How much frustration a ferromagnet on the J₁–J₂–J₃ square lattice survives, J = (−1, J₂, −0.25)

Spins 1/2 sit on the infinite J₁–J₂–J₃ square lattice. Its 2D cell has one site (A), and A(1,0) is A shifted by (1,0) cells. Each cell's six bonds form three symmetry classes:
class 1, J₁ = −1: A–A(1,0), A–A(0,1) (first neighbours, making a connected net)
class 2, J₂ > 0: A–A(1,1), A–A(1,−1) (second neighbours, making separate nets)
class 3, J₃ = −0.25: A–A(2,0), A–A(0,2) (third neighbours, making separate nets)
H = Σ J Sᵢ·Sⱼ counts each bond once, with ħ = 1. Bound J₂*, the largest J₂ at which the fully polarized state is a ground state.

Bounds are rounded outwards (lower ones down, upper ones up). Gaps and percentages come from the printed bounds.

Let p₁, p₂, p₃ average the singlet projector Π = 1/4 − S·S by class. A cell's energy exceeds the polarized state's by 2p₁ − 2J₂p₂ + 0.5 p₃. Three spins obey aΠ₁₂ + bΠ₂₃ ≥ Π₁₃/(1/a + 1/b) for a, b > 0, like conductances in series. The path A–A(1,0)–A(1,1) spans a class-2 bond. Sharing each ferromagnetic coupling among that path's symmetry copies gives 1/2 to each of its two class-1 bonds. So J₂* ≥ 1/(2 × 2) = 1/4.

To test a magnon, tilt the spins by small angles proportional to u = 1 on A, changing sign with each step along the second axis. A bond's Π is then proportional to (Δu)², and by class Σ(Δu)² is 4, 2 × 2² = 8 and 0. So J₂* ≤ 4/8 = 1/2 = 0.5.

Each of these optimized states lies below the polarized one for J₂ over its entry, by interval arithmetic.
state | J₂* ≤
two magnons over 3000 nearby relative positions, with Bloch phases (0°, 0°) per cell | 0.476
three magnons over 9000 nearby relative positions, with Bloch phases (180°, 0°) per cell | 0.484
four magnons over 12000 nearby relative positions, with Bloch phases (0°, 0°) per cell | 0.489
two unentangled spins, repeated by (1,0) (0,2), with p₂ = 0.50 | 0.501
one 16-site cluster, repeated by (4,0) (1,4), with p₂ = 0.53 | 0.440
one 16-site cluster joined by four 4-site gates, repeated by (4,0) (0,4), with p₂ = 0.56 | 0.430

Spread the coefficients of 2p₁ − 2J₂p₂ + 0.5 p₃ over a cluster to make an operator W, perhaps with added terms whose weights cancel over equivalent places. If W ≥ 0, then summing its symmetry copies shows that no state lies below the polarized one, so J₂* ≥ J₂. Here are six of 50 clusters tried with tuned weights, each the best trade-off of bound and simplicity in its size range, except V, picked as a weaker contrast:
I, a triangle with three of its 18 neighbours: A, A(1,0), A(0,−1), A(1,−1), A(1,1), A(−1,−1)
II, a tetrahedron with four of its 20 neighbours: A, A(1,0), A(0,−1), A(1,−1), A(−1,−1), A(0,−2), A(−1,0), A(1,−2)
III, a triangle with eight of its 20 neighbours: A, A(1,0), A(−1,0), A(0,1), A(0,−1), A(0,2), A(0,−2), A(1,1), A(1,−1), A(−1,1), A(−1,−1)
IV, a tetrahedron with nine of its 20 neighbours: A, A(1,0), A(−1,0), A(0,−1), A(0,1), A(1,−1), A(−1,−1), A(1,1), A(−1,1), A(2,0), A(−2,0), A(2,−1), A(−2,−1)
V, A with its twelve neighbours: A, A(1,0), A(−1,0), A(0,1), A(0,−1), A(1,1), A(1,−1), A(−1,1), A(−1,−1), A(2,0), A(−2,0), A(0,2), A(0,−2)
VI, a triangle with twelve of its 20 neighbours: A, A(1,0), A(−1,0), A(0,1), A(0,−1), A(0,2), A(0,−2), A(1,1), A(1,−1), A(−1,1), A(−1,−1), A(1,2), A(1,−2), A(−1,2), A(−1,−2)
The table has the best J₂ at which a search by Newton's method certified each, to 0.001, with the number of free weights in brackets.
cluster | sites | equal weights | tuned weights | added pair terms | added four-site terms | gap relative to 0.430 | seconds
I | 6 | 0.291 | 0.322 (4) | none free | 0.323 (5) | 25% | 0.2
II | 8 | 0.333 | 0.349 (9) | 0.349 (11) | 0.361 (73) | 16% | 0.7
III | 11 | 0.308 | 0.368 (10) | 0.369 (12) | not run | 14% | 2
IV | 13 | 0.339 | 0.375 (21) | 0.377 (33) | not run | 12% | 32
V | 13 | 0.320 | 0.371 (6) | 0.372 (8) | not run | 13% | 3
VI | 15 | 0.345 | 0.385 (15) | 0.387 (23) | not run | 10% | 33

At J₂ = 0.37, number the sites of V from 1 to 13 and share out these weights evenly:
Π, class 1, total 2: 1.16 over 1–2, 1–3, 1–4, 1–5; 0.81 over 2–6, 2–7, 3–8, 3–9, 4–6, 4–8, 5–7, 5–9; 0.03 over 2–10, 3–11, 4–12, 5–13
Π, class 2, total −0.74: −0.45 over 1–6, 1–7, 1–8, 1–9; −0.26 over 2–4, 2–5, 3–4, 3–5; −0.03 over 6–10, 6–12, 7–10, 7–13, 8–11, 8–12, 9–11, 9–13
Π, class 3, total 0.5: 0.3 over 1–10, 1–11, 1–12, 1–13; 0.28 over 2–3, 4–5; −0.08 over 6–7, 6–8, 7–9, 8–9
Interval Cholesky factorization proves W ≥ 0.00018 outside the polarized multiplet, where it vanishes, so J₂* ≥ 0.37. The table's 0.371 comes from a separate certificate at that J₂, with the weights tuned to seven decimals.

The best lower bound is the table's entry for VI with added pair terms, whose certificate isn't printed. So 0.387 ≤ J₂* ≤ 0.430. Cluster VI closes 76% of the distance from 0.25 to 0.430. The softest single magnon found would put the threshold at 0.500, which the state of one 16-site cluster joined by four 4-site gates proves too high by at least 0.070.